A lower bound worked in full for H₃GeAsH₂ with As–H at 2.6 Å, (4e, 4o)

The model geometry is Cs, with these bond lengths in Å: Ge–As 2.43; Ge–H1 1.54; Ge–H2, Ge–H3 1.54; As–H4, As–H5 1.52. Angles: H1–Ge–As 113°, H2–Ge–As 108°, H4–As–Ge 92°. Dihedrals: H1–Ge–As–H4 46°, H2–Ge–As–H4 167°, H3–Ge–As–H4 −75°. From there As–H4 and As–H5 are set to 2.6 Å, the pieces moving rigidly. H is the Coulomb Hamiltonian of 4 electrons in the 4 natural orbitals of a ¹A′ CASSCF/def2-SVP solution, with 33 inner orbitals (24 a′, 9 a″) kept full.

Orbitals (Cs labels; main atomic weights):
1 (a″): σ(As–H); H4/H5 1s 50%, As 4p 48%
2 (a′): σ(As–H); As 4p 49%, H4/H5 1s 49%
3 (a′): σ*(As–H); H4/H5 1s 50%, As 4p 48%
4 (a″): σ*(As–H); As 4p 50%, H4/H5 1s 49%

With E_pq = Σ_σ a†_pσ a_qσ, and leaving out the constant energy of the nuclei and inner orbitals, H = Σ h_pq E_pq + ½ Σ (pq|rs)(E_pq E_rs − δ_qr E_ps). The integrals below, rounded to whole millihartrees (mEh), define this finite model, whose lower bounds say nothing about the continuum. Those not related to them by permutation symmetry are zero.
h₁₁ = −1126, h₂₂ = −1119, h₃₃ = −1008, h₄₄ = −998, h₁₄ = −18, h₂₃ = −20
(11|11) = 296, (22|22) = 292, (33|33) = 313, (44|44) = 309, (11|22) = 284, (11|33) = 289, (11|44) = 297, (22|33) = 298, (22|44) = 285, (33|44) = 296
(12|12) = 80, (13|13) = 62, (14|14) = 94, (23|23) = 92, (24|24) = 61, (34|34) = 77
(11|14) = −8, (11|23) = −17, (12|13) = −58, (12|24) = −58, (12|34) = 76, (13|24) = 61, (13|34) = −58, (14|22) = −14, (14|23) = 82, (14|33) = −12, (14|44) = 3, (22|23) = −3, (23|33) = 1, (23|44) = −9, (24|34) = −58

Enclose its lowest singlet energy E by a trial state and a certificate short enough to check.

Energy bounds are rounded outwards (lower ones down, upper ones up), and floors on eigenvalues and the certificate's constant are rounded down. Gaps come from the printed energies.

The determinant Φ with occupations |2200⟩ has E₀ = 2h₁₁ + 2h₂₂ + (11|11) + (22|22) + 4(11|22) − 2(12|12) = −2926. These orthogonal functions have its spin:
E₄₁²Φ/2, with coupling to Φ (14|14) = 94, lies −2h₁₁ + 2h₄₄ − (11|11) + (44|44) − 4(11|22) + 4(22|44) + 2(12|12) − 2(24|24) = 311 above it
E₃₂²Φ/2, with coupling to Φ (23|23) = 92, lies −2h₂₂ + 2h₃₃ − (22|22) + (33|33) − 4(11|22) + 4(11|33) + 2(12|12) − 2(13|13) = 299 above it
E₃₁E₄₂Φ, with squared norm 4 and coupling to Φ 4(13|24) − 2(14|23) = 80
E₃₁²E₄₂²Φ/4, with coupling to Φ 0
On Φ and these, H − E₀ has the lower triangle [0; 94, 311; 92, 0, 299; 80, −316, −316, 1502; 0, 92, 94, 80, 566]. The coefficients 1, −0.41, −0.42, −0.19, 0.14 give E ≤ −2926 − 139.9599/1.5085 ≤ −3018.78. Full CI, which is numerically exact, gives E ≤ −3057.178, so the correlation energy E₀ − E is 131.178 mEh.

On 4 electrons, H is a sum over pairs of K = (h + h′)/3 + v, where h and h′ act on the pair's two electrons and v is their repulsion. A singlet has on average 3 singlet and 3 triplet pairs. Each costs at least K's lowest eigenvalue for its spin (the D condition). The normalized pair 11 has 2×(−1126)/3 + 296 = −454.7, and 12 has (−1126 − 1119)/3 + 284 ± 80. Here are K's blocks, as rounded lower triangles, each with a floor on its eigenvalues that was proved by exact elimination.
Singlet 11, 14, 22, 23, 33, 44: [−454.7; −19.8, −317.0; 80.0, −82.0, −454.0; −82.0, 137.0, −13.7, −319.0; 62.0, −82.0, 92.0, −8.0, −359.0; 94.0, −4.2, 61.0, −82.0, 77.0, −356.3] ≥ −572.2
Singlet 12, 13, 24, 34: [−384.3; −81.7, −360.3; −78.0, 158.0, −359.7; 143.0, −76.0, −73.7, −295.7] ≥ −518.2
Triplet 12, 13, 24, 34: [−544.3; 34.3, −484.3; −38.0, −6.0, −481.7; −21.0, −40.0, 42.3, −449.7] ≥ −572.9
Triplet 14, 23: [−505.0; 15.0, −503.0] ≥ −519.1
So E ≥ −3×572.2 − 3×572.9 = −3435.3, a gap of 288% of the correlation energy.

Holes give the Q condition. The full shell has the Fock elements F₁₁ = −1126 + 296 + 2×284 − 80 + 2×289 − 62 + 2×297 − 94 = 674, F₂₂ = −1119 + 292 + 2×284 − 80 + 2×298 − 92 + 2×285 − 61 = 674, F₃₃ = −1008 + 313 + 2×289 − 62 + 2×298 − 92 + 2×296 − 77 = 840, F₄₄ = −998 + 309 + 2×297 − 94 + 2×285 − 61 + 2×296 − 77 = 835, F₁₄ = 41 and F₂₃ = 42, and the energy tr(h + F) = −1228. Its 4 holes have −F for h and the same repulsion, and form 3 singlet and 3 triplet pairs.
Singlet 11, 14, 22, 23, 33, 44: [−153.3; −30.6, −112.0; 80.0, −82.0, −157.3; −82.0, 137.0, −24.0, −114.7; 62.0, −82.0, 92.0, −18.4, −247.0; 94.0, −15.1, 61.0, −82.0, 77.0, −247.7] ≥ −362.5
Singlet 12, 13, 24, 34: [−85.3; −89.0, −153.7; −85.7, 158.0, −157.0; 143.0, −83.7, −81.0, −185.3] ≥ −313.4
Triplet 12, 13, 24, 34: [−245.3; 27.0, −277.7; −30.3, −6.0, −279.0; −21.0, −32.3, 35.0, −339.3] ≥ −364.1
Triplet 14, 23: [−300.0; 15.0, −298.7] ≥ −314.4
So E ≥ −1228 − 3×362.5 − 3×364.1 = −3407.8, a gap of 267%.

Subtracting squares first does better. Let γ_pq = ⟨E_pq⟩ and Γ_pq,rs = Σ_στ ⟨a†_pσ a†_qτ a_sτ a_rσ⟩ = Γ_qp,sr = Γ_rs,pq in a real state, so that ⟨H⟩ = Σ h_pq γ_pq + ½ Σ (pr|qs) Γ_pq,rs. ‖B‖² is ⟨B†B⟩ summed over any spin components, P†_pq = a†_p↑a†_q↓ + a†_q↑a†_p↓ (one term if p = q), and σ_pq = a†_p σ a_q with Pauli's matrices.
s₁ = ‖P†₁₂ − 0.71P†₂₄ − 0.7P†₁₃ + 0.52P†₃₄‖² = 4.529 − 1.49γ₁₁ − 1.5041γ₂₂ − 0.7604γ₃₃ − 0.7745γ₄₄ + 2.148γ₁₄ + 2.1384γ₂₃ + Γ₁₂,₁₂ + Γ₁₂,₂₁ + 0.49Γ₁₃,₁₃ + 0.49Γ₁₃,₃₁ + 0.5041Γ₂₄,₂₄ + 0.5041Γ₂₄,₄₂ + 0.2704Γ₃₄,₃₄ + 0.2704Γ₃₄,₄₃ − 1.4Γ₁₂,₁₃ − 1.42Γ₁₂,₂₄ − 1.4Γ₁₂,₃₁ + 1.04Γ₁₂,₃₄ − 1.42Γ₁₂,₄₂ + 1.04Γ₁₂,₄₃ + 0.994Γ₁₃,₂₄ − 0.728Γ₁₃,₃₄ + 0.994Γ₁₃,₄₂ − 0.728Γ₁₃,₄₃ − 0.7384Γ₂₄,₃₄ − 0.7384Γ₂₄,₄₃
s₂ = ‖P†₁₁ + P†₂₂ + 0.45P†₄₄ + 0.43P†₃₃‖² = 2.3874 − γ₁₁ − γ₂₂ − 0.1849γ₃₃ − 0.2025γ₄₄ + 0.5Γ₁₁,₁₁ + 0.5Γ₂₂,₂₂ + 0.09245Γ₃₃,₃₃ + 0.10125Γ₄₄,₄₄ + Γ₁₁,₂₂ + 0.43Γ₁₁,₃₃ + 0.45Γ₁₁,₄₄ + 0.43Γ₂₂,₃₃ + 0.45Γ₂₂,₄₄ + 0.1935Γ₃₃,₄₄
s₃ = ‖E₁₄ + 0.94E₂₃ + 0.52E₃₂ + 0.52E₄₁‖² = 0.2704γ₁₁ + 0.2704γ₂₂ + 0.8836γ₃₃ + γ₄₄ + 1.2704Γ₁₄,₄₁ + 1.154Γ₂₃,₃₂ + 1.04Γ₁₁,₄₄ + 2.0176Γ₁₂,₄₃ + 2.4208Γ₁₃,₄₂ + 0.9776Γ₂₂,₃₃
s₄ = ‖P†₁₁ − 0.85P†₂₃ − 0.7P†₁₄ + 0.28P†₄₄‖² = 3.5034 − 1.49γ₁₁ − 0.7225γ₂₂ − 0.7225γ₃₃ − 0.5684γ₄₄ + 1.792γ₁₄ + 0.5Γ₁₁,₁₁ + 0.49Γ₁₄,₁₄ + 0.49Γ₁₄,₄₁ + 0.7225Γ₂₃,₂₃ + 0.7225Γ₂₃,₃₂ + 0.0392Γ₄₄,₄₄ − 1.4Γ₁₁,₁₄ − 1.7Γ₁₁,₂₃ + 0.28Γ₁₁,₄₄ + 1.19Γ₁₄,₂₃ + 1.19Γ₁₄,₃₂ − 0.392Γ₁₄,₄₄ − 0.476Γ₂₃,₄₄
s₅ = ‖P†₂₂ − 0.88P†₁₄ − 0.78P†₂₃ + 0.26P†₃₃‖² = 3.8332 − 0.7744γ₁₁ − 1.6084γ₂₂ − 0.676γ₃₃ − 0.7744γ₄₄ + 1.9656γ₂₃ + 0.7744Γ₁₄,₁₄ + 0.7744Γ₁₄,₄₁ + 0.5Γ₂₂,₂₂ + 0.6084Γ₂₃,₂₃ + 0.6084Γ₂₃,₃₂ + 0.0338Γ₃₃,₃₃ − 1.76Γ₁₄,₂₂ + 1.3728Γ₁₄,₂₃ + 1.3728Γ₁₄,₃₂ − 0.4576Γ₁₄,₃₃ − 1.56Γ₂₂,₂₃ + 0.26Γ₂₂,₃₃ − 0.4056Γ₂₃,₃₃
s₆ = ‖E₂₄ − 0.82E₁₂ − 0.71E₃₄ − 0.56E₄₃‖² = 0.6724γ₂₂ + 0.3136γ₃₃ + 1.5041γ₄₄ + 0.6724Γ₁₂,₂₁ + Γ₂₄,₄₂ + 0.8177Γ₃₄,₄₃ + 0.9184Γ₁₃,₂₄ − 1.64Γ₁₄,₂₂ + 1.1644Γ₁₄,₂₃ − 1.12Γ₂₃,₄₄ − 1.42Γ₂₄,₄₃ + 0.7952Γ₃₃,₄₄
s₇ = ‖σ₂₂ + 0.94σ₁₁‖² = 2.6508γ₁₁ + 3γ₂₂ − 2.6508Γ₁₁,₁₁ − 1.88Γ₁₂,₁₂ − 3.76Γ₁₂,₂₁ − 3Γ₂₂,₂₂
s₈ = ‖P†₁₃ + 0.87P†₁₂ + 0.49P†₂₄ + 0.34P†₃₄‖² = 4.2252 − 1.7569γ₁₁ − 0.997γ₂₂ − 1.1156γ₃₃ − 0.3557γ₄₄ − 1.5326γ₁₄ − 2.0732γ₂₃ + 0.7569Γ₁₂,₁₂ + 0.7569Γ₁₂,₂₁ + Γ₁₃,₁₃ + Γ₁₃,₃₁ + 0.2401Γ₂₄,₂₄ + 0.2401Γ₂₄,₄₂ + 0.1156Γ₃₄,₃₄ + 0.1156Γ₃₄,₄₃ + 1.74Γ₁₂,₁₃ + 0.8526Γ₁₂,₂₄ + 1.74Γ₁₂,₃₁ + 0.5916Γ₁₂,₃₄ + 0.8526Γ₁₂,₄₂ + 0.5916Γ₁₂,₄₃ + 0.98Γ₁₃,₂₄ + 0.68Γ₁₃,₃₄ + 0.98Γ₁₃,₄₂ + 0.68Γ₁₃,₄₃ + 0.3332Γ₂₄,₃₄ + 0.3332Γ₂₄,₄₃
s₉ = ‖E₄₃ − 0.94E₃₄ + 0.69E₁₂ + 0.46E₂₄‖² = 0.4761γ₂₂ + γ₃₃ + 1.0952γ₄₄ + 0.4761Γ₁₂,₂₁ + 0.2116Γ₂₄,₄₂ + 1.8836Γ₃₄,₄₃ + 1.38Γ₁₃,₂₄ + 0.6348Γ₁₄,₂₂ − 1.2972Γ₁₄,₂₃ + 0.92Γ₂₃,₄₄ − 0.8648Γ₂₄,₄₃ − 1.88Γ₃₃,₄₄

In ⟨H⟩ − 75.3s₁ − 62.2s₂ − 21s₃ − 45s₄ − 30s₅ − 12s₆ − 3.5s₇ − 7.7s₈ − 2s₉, these coefficients change:
constant: −4.529×75.3 − 2.3874×62.2 − 3.5034×45 − 3.8332×30 − 4.2252×7.7 ≥ −794.72
γ₁₁: −1126 + 1.49×75.3 + 62.2 − 0.2704×21 + 1.49×45 + 0.7744×30 − 2.6508×3.5 + 1.7569×7.7 ≈ −862.75
γ₂₂: −1119 + 1.5041×75.3 + 62.2 − 0.2704×21 + 0.7225×45 + 1.6084×30 − 0.6724×12 − 3×3.5 + 0.997×7.7 − 0.4761×2 ≈ −880.3
γ₃₃: −1008 + 0.7604×75.3 + 0.1849×62.2 − 0.8836×21 + 0.7225×45 + 0.676×30 − 0.3136×12 + 1.1156×7.7 − 2 ≈ −902.18
γ₄₄: −998 + 0.7745×75.3 + 0.2025×62.2 − 21 + 0.5684×45 + 0.7744×30 − 1.5041×12 + 0.3557×7.7 − 1.0952×2 ≈ −916.78
γ₁₄: −36 − 2.148×75.3 − 1.792×45 + 1.5326×7.7 ≈ −266.58
γ₂₃: −40 − 2.1384×75.3 − 1.9656×30 + 2.0732×7.7 ≈ −244.03
Γ₁₁,₁₁: 148 − 0.5×62.2 − 0.5×45 + 2.6508×3.5 ≈ 103.68
Γ₁₂,₁₂: 284 − 75.3 + 1.88×3.5 − 0.7569×7.7 ≈ 209.45
Γ₁₂,₂₁: 80 − 75.3 − 0.6724×12 + 3.76×3.5 − 0.7569×7.7 − 0.4761×2 ≈ 3.01
Γ₁₃,₁₃: 289 − 0.49×75.3 − 7.7 ≈ 244.4
Γ₁₃,₃₁: 62 − 0.49×75.3 − 7.7 ≈ 17.4
Γ₁₄,₁₄: 297 − 0.49×45 − 0.7744×30 ≈ 251.72
Γ₁₄,₄₁: 94 − 1.2704×21 − 0.49×45 − 0.7744×30 ≈ 22.04
Γ₂₂,₂₂: 146 − 0.5×62.2 − 0.5×30 + 3×3.5 = 110.4
Γ₂₃,₂₃: 298 − 0.7225×45 − 0.6084×30 ≈ 247.24
Γ₂₃,₃₂: 92 − 1.154×21 − 0.7225×45 − 0.6084×30 ≈ 17
Γ₂₄,₂₄: 285 − 0.5041×75.3 − 0.2401×7.7 ≈ 245.19
Γ₂₄,₄₂: 61 − 0.5041×75.3 − 12 − 0.2401×7.7 − 0.2116×2 ≈ 8.77
Γ₃₃,₃₃: 156.5 − 0.09245×62.2 − 0.0338×30 ≈ 149.74
Γ₃₄,₃₄: 296 − 0.2704×75.3 − 0.1156×7.7 ≈ 274.75
Γ₃₄,₄₃: 77 − 0.2704×75.3 − 0.8177×12 − 0.1156×7.7 − 1.8836×2 ≈ 42.17
Γ₄₄,₄₄: 154.5 − 0.10125×62.2 − 0.0392×45 ≈ 146.44
Γ₁₁,₁₄: −16 + 1.4×45 = 47
Γ₁₁,₂₂: 80 − 62.2 = 17.8
Γ₁₁,₂₃: −116 + 1.7×45 = −39.5
Γ₁₁,₃₃: 62 − 0.43×62.2 ≈ 35.25
Γ₁₁,₄₄: 94 − 0.45×62.2 − 1.04×21 − 0.28×45 = 31.57
Γ₁₂,₁₃: −34 + 1.4×75.3 − 1.74×7.7 ≈ 58.02
Γ₁₂,₂₄: −116 + 1.42×75.3 − 0.8526×7.7 ≈ −15.64
Γ₁₂,₃₁: −116 + 1.4×75.3 − 1.74×7.7 ≈ −23.98
Γ₁₂,₃₄: 122 − 1.04×75.3 − 0.5916×7.7 ≈ 39.13
Γ₁₂,₄₂: −28 + 1.42×75.3 − 0.8526×7.7 ≈ 72.36
Γ₁₂,₄₃: 164 − 1.04×75.3 − 2.0176×21 − 0.5916×7.7 ≈ 38.76
Γ₁₃,₂₄: 152 − 0.994×75.3 − 0.9184×12 − 0.98×7.7 − 1.38×2 ≈ 55.83
Γ₁₃,₃₄: −116 + 0.728×75.3 − 0.68×7.7 ≈ −66.42
Γ₁₃,₄₂: 164 − 0.994×75.3 − 2.4208×21 − 0.98×7.7 ≈ 30.77
Γ₁₃,₄₃: −24 + 0.728×75.3 − 0.68×7.7 ≈ 25.58
Γ₁₄,₂₂: −116 + 1.76×30 + 1.64×12 − 0.6348×2 ≈ −44.79
Γ₁₄,₂₃: 152 − 1.19×45 − 1.3728×30 − 1.1644×12 + 1.2972×2 ≈ 45.89
Γ₁₄,₃₂: 122 − 1.19×45 − 1.3728×30 ≈ 27.27
Γ₁₄,₃₃: −116 + 0.4576×30 ≈ −102.27
Γ₁₄,₄₄: 6 + 0.392×45 = 23.64
Γ₂₂,₂₃: −6 + 1.56×30 = 40.8
Γ₂₂,₃₃: 92 − 0.43×62.2 − 0.9776×21 − 0.26×30 ≈ 36.92
Γ₂₂,₄₄: 61 − 0.45×62.2 = 33.01
Γ₂₃,₃₃: 2 + 0.4056×30 ≈ 14.17
Γ₂₃,₄₄: −116 + 0.476×45 + 1.12×12 − 0.92×2 = −82.98
Γ₂₄,₃₄: −18 + 0.7384×75.3 − 0.3332×7.7 ≈ 35.04
Γ₂₄,₄₃: −116 + 0.7384×75.3 + 1.42×12 − 0.3332×7.7 + 0.8648×2 ≈ −44.19
Γ₃₃,₄₄: 77 − 0.1935×62.2 − 0.7952×12 + 1.88×2 ≈ 59.18
Sharing each, unrounded, among its equal moments gives new integrals, and a new K.
Singlet 11, 14, 22, 23, 33, 44: [−367.81; −29.60, −319.42; 17.80, −31.67, −366.07; −27.93, 36.58, −28.67, −329.92; 35.25, −72.32, 36.92, −47.50, −301.98; 31.57, −46.12, 33.01, −58.68, 59.18, −318.31] ≥ −385.04
Singlet 12, 13, 24, 34: [−368.55; −23.65, −326.50; −16.07, 43.30, −345.06; 38.95, −64.85, −45.25, −289.40] ≥ −384.97
Triplet 12, 13, 24, 34: [−374.58; 0.33, −361.31; 0.43, 12.53, −362.60; 0.18, −1.57, −1.06, −373.74] ≥ −374.66
Triplet 14, 23: [−363.50; 9.31, −363.92] ≥ −373.03
So E ≥ −794.72 − 3×385.04 − 3×374.66 = −3073.82, a gap of 13%, and with the short trial state −3073.82 ≤ E ≤ −3018.78.

What each square buys, with the weights optimized afresh each time:
square | E ≥ with those up to it | E ≥ with all but it
s₁ | −3209.6 | −3241.5
s₂ | −3148.7 | −3166.4
s₃ | −3135.9 | −3137.2
s₄ | −3113.9 | −3124.3
s₅ | −3100.6 | −3109.7
s₆ | −3089.6 | −3093.2
s₇ | −3083.1 | −3089.2
s₈ | −3073.8 | −3082.8
s₉ | −3072.5 | −3073.8

A semidefinite program over all squares of aa, a†a† and a†a (DQG) certifies −3059.72 (a gap of 1.9%, in 0.03 s). Adding T1 and T2′, the sums of two squares of cubic operators whose three-electron terms cancel, gives −3057.259 (a gap of 0.062%, in 0.06 s).